A spin-4 Bose gas with collision energies 0, 7, 6, 9, 5: bounds for all particle numbers

N bosons of spin f = 4 share one spatial mode, so each has 9 states. With n_F the number of pairs of total spin F = 0, 2, 4, 6, 8,
H = 7 n₂ + 6 n₄ + 9 n₆ + 5 n₈.
Bound the ground-state energy E_N for every N, and the energy per pair e = lim 2E_N/N².

Bounds are rounded outwards (lower ones down, upper ones up), and the certificate's constant and x_F terms down. Gaps and percentages come from the printed numbers.

The energy per pair is linear in the fractions x_F of pairs with each F, and any condensate bounds it from above. In one Zeeman state the x_F are squared Clebsch–Gordan coefficients, and the energies are about 5 for |4⟩, 6.867 for |3⟩, 6.333 for |2⟩, 6.461 for |1⟩ and 5.703 for |0⟩. The lowest has x = (0, 0, 0, 0, 1). Among all superpositions of two Zeeman states, the following have the two lowest interior minima. The state √p |1⟩ + √(1 − p) |−1⟩ has at most 6.4613 p² + 6.4613 (1 − p)² + 8.7818 p(1 − p), which is at most 5.427 at p = 1/2. The state √p |3⟩ + √(1 − p) |1⟩ has at most (103/15) p² + 6.4613 (1 − p)² + (7954/715) p(1 − p), which is at most 6.095 at p = 0.408. A search over all 9 amplitudes finds nothing below the best of these, so e ≤ 5.000, with x ≈ (0, 0, 0, 0, 1.000).

For k = 1, …, 8, the rank-k multipole's square, N + 2 Σ R_k(F) n_F with the 6j symbol R_k(F) = 9{4 4 F; 4 4 k}, isn't negative. So G_k = Σ R_k(F) x_F ≥ −1/(N − 1), which tends to 0. Minimizing over the x_F under such conditions bounds e from below. Start from e ≥ 0 at x₀ = 1, and each time impose the violated one that gains most.
1. G₅ = (−572 x₀ + 247 x₂ − 166 x₄ + 241 x₆ + 16 x₈)/572 is −1 there. Imposing G₅ ≥ 0 gives e ≥ 4.863, at x₀ = 4/147 and x₈ = 143/147. In its place, G₇ (which was −1.0) would give 4.311, G₃ (which was −1.0) would give 3.985 and G₁ (which was −1.0) would give 2.777.
2. G₇ = (−1430 x₀ + 364 x₂ + 560 x₄ + 76 x₆ + x₈)/1430 is −0.0265 there. Imposing G₇ ≥ 0 gives e ≥ 4.960, at x₀ = 9/581, x₄ = 22/581 and x₈ = 550/581.
All 8 now hold. As Σ x_F = 1,
7 x₂ + 6 x₄ + 9 x₆ + 5 x₈ ≥ 4.96 + 1.324 G₅ + 3.636 G₇ + 0.5427 x₂ + 3.2889 x₆,
so for every N, 4.96 N(N − 1) − 4.96 N ≤ 2E_N ≤ 5 N(N − 1). This certificate is rounded.

Unrounded, the best condensate has G₁ ≈ 0.80, G₂ ≈ 0.51, G₃ ≈ 0.25, G₄ ≈ 0.098, G₅ ≈ 0.028, G₆ ≈ 0.0056, G₇ ≈ 0.00070, G₈ ≈ 4.1×10⁻⁵. Its excess of 0.04 over 4.96 comes from the certificate's terms (multiplier times value in the unrounded state), led by 1.324·0.0280 for G₅ (93%) and 3.636·0.000699 for G₇ (6%). The other 1% is rounding.

Any q of the bosons have at least the q-particle ground energy, so that energy per pair also bounds e. It can be taken for the plain H, or after subtracting the best multiples of the G_k.
q | levels | e ≥, plain | e ≥, with G_k | gap | time
2 | 5 | 0.000 | 4.960 | 2.7% | <1 ms
3 | 13 | 3.774 | 4.973 | 1.8% | 80 ms
4 | 33 | 3.774 | 4.995 | 0.34% | 0.2 s
6 | 151 | 4.471 | 4.997 | 0.20% | 0.2 s
8 | 526 | 4.730 | 4.998 | 0.14% | 0.5 s
Gaps are shares of 97/15 − 5.000, the gain over the mean pair energy. So 4.998 ≤ e ≤ 5.000, with the lower bound from the row q = 8, whose own certificate isn't printed.

At finite N, the bounds on E_N are:
N | ≥ (same certificate) | ≥ (linear program at this N) | ≤ (diagonalization) | ≤ (condensate)
6 | 59.5 | 59.5 | 67.1 | 75.0
8 | 119.0 | 119.0 | 132.5 | 140.0
9 | 156.2 | 156.2 | 174.5 | 180.0
12 | 297.6 | 297.6 | 324.7 | 330.0
16 | 555.5 | 555.5 | 598.8 | 600.0